Saturation field of competing exchange on a partly triangle-decorated martini lattice, J = (1, −1, 0.4)

Spins 1/2 sit on the infinite martini lattice with an extra site joined to both ends of each bond of one kind. Its 2D cell has seven sites (A1 to A3, B, C1 to C3), and B(0,−1) is B shifted by (0,−1) cells. Each cell's twelve bonds form three symmetry classes:
class 1, J₁ = 1: A1–A2, A1–A3, A2–A3 (original bonds, making triangles)
class 2, J₂ = −1: A1–C1, A1–C2, A2–C1, A2–C3, A3–C2, A3–C3 (making hexagons)
class 3, J₃ = 0.4: A1–B(0,−1), A2–B, A3–B(−1,0) (original bonds, making three-arm stars)
H = Σ J Sᵢ·Sⱼ − h Σ Sᶻᵢ counts each bond once, with ħ = 1. Bound h*, the least h at which the fully polarized state is a ground state.

Bounds are rounded outwards (lower ones down, upper ones up), and a tiny safety margin can shift even round values. Gaps come from the printed bounds.

Let p₁, p₂, p₃ average the singlet projector Π = 1/4 − S·S by class, and n average ν = 1/2 − Sᶻ. A cell's energy exceeds the polarized state's by −3p₁ + 6p₂ − 1.2 p₃ + 7hn. Since 0 ≤ Πᵢⱼ ≤ νᵢ + νⱼ, and the antiferromagnetic couplings sum to 2.4 at A1, 1.2 at B and 0 at C1, h* ≤ 2.4.

Give a magnon, or one flipped spin, the amplitudes u = 10, −6, −6, 9, 1, 1, −3 on A1, A2, A3, B, C1, C2, C3, changing sign with each step along the second axis. A bond's Π is then (Δu)²/2, and by class Σ(Δu)² is 2 × 16² = 512, 2 × 3² + 2 × 7² + 2 × 9² = 278 and 2 × 15² + 19² = 811. So h* ≥ (512 − 278 + 0.4 × 811)/(2 × 264) = 349/330 > 1.057.

This optimized state lies below the polarized one for h under its entry, by interval arithmetic.
state | h* ≥
one magnon, with Bloch phases (120°, −120°) per cell | 1.073
A search for compact bound states of two, three or four magnons found none that beats one magnon.

Spread the coefficients of −3p₁ + 6p₂ − 1.2 p₃ + 7hn over a cluster to make an operator W, perhaps with added terms whose weights cancel over equivalent places. If W ≥ 0, then summing its symmetry copies shows that no state lies below the polarized one, so h* ≤ h. Here is one of 12 clusters tried with tuned weights, the best trade-off of bound and simplicity in its size range:
I, A1 with three of its five neighbours and one further site: A1, B(0,−1), A2, A3, C3
The table has the best h at which a search by Newton's method certified each, to 0.001, with the number of free weights in brackets.
cluster | sites | equal weights | tuned weights | added pair terms | added three-site terms | gap relative to 1.073 | seconds
I | 5 | 2.046 | 1.074 (2) | 1.074 (4) | 1.074 (5) | 0.093% | 0.4

At h = 1.08, number the sites of I from 1 to 5 and share out these weights evenly:
Π, class 1, total −3: −1.52 over 1–3, 1–4; −1.48 over 3–4
Π, class 2, total 6: 6 over 3–5, 4–5
Π, class 3, total −1.2: −1.2 over 1–2
ν, A sites, total 3.24: 2.51 over 1; 0.73 over 3, 4
ν, B sites, total 1.08: 1.08 over 2
ν, C sites, total 3.24: 3.24 over 5
With 1 to 5 flipped spins, W's lowest levels are 0.0050, 0.27, 1.7, 3.5, 7.6. Interval Cholesky factorization proves W ≥ 0.0049 outside the polarized state, where it vanishes, so h* ≤ 1.08. The table's 1.074 comes from a separate certificate at that h, with the weights tuned to seven decimals.

The best upper bound is the table's entry for I with tuned weights, whose certificate isn't printed. So 1.073 ≤ h* ≤ 1.074. The two sides are only 0.001 apart.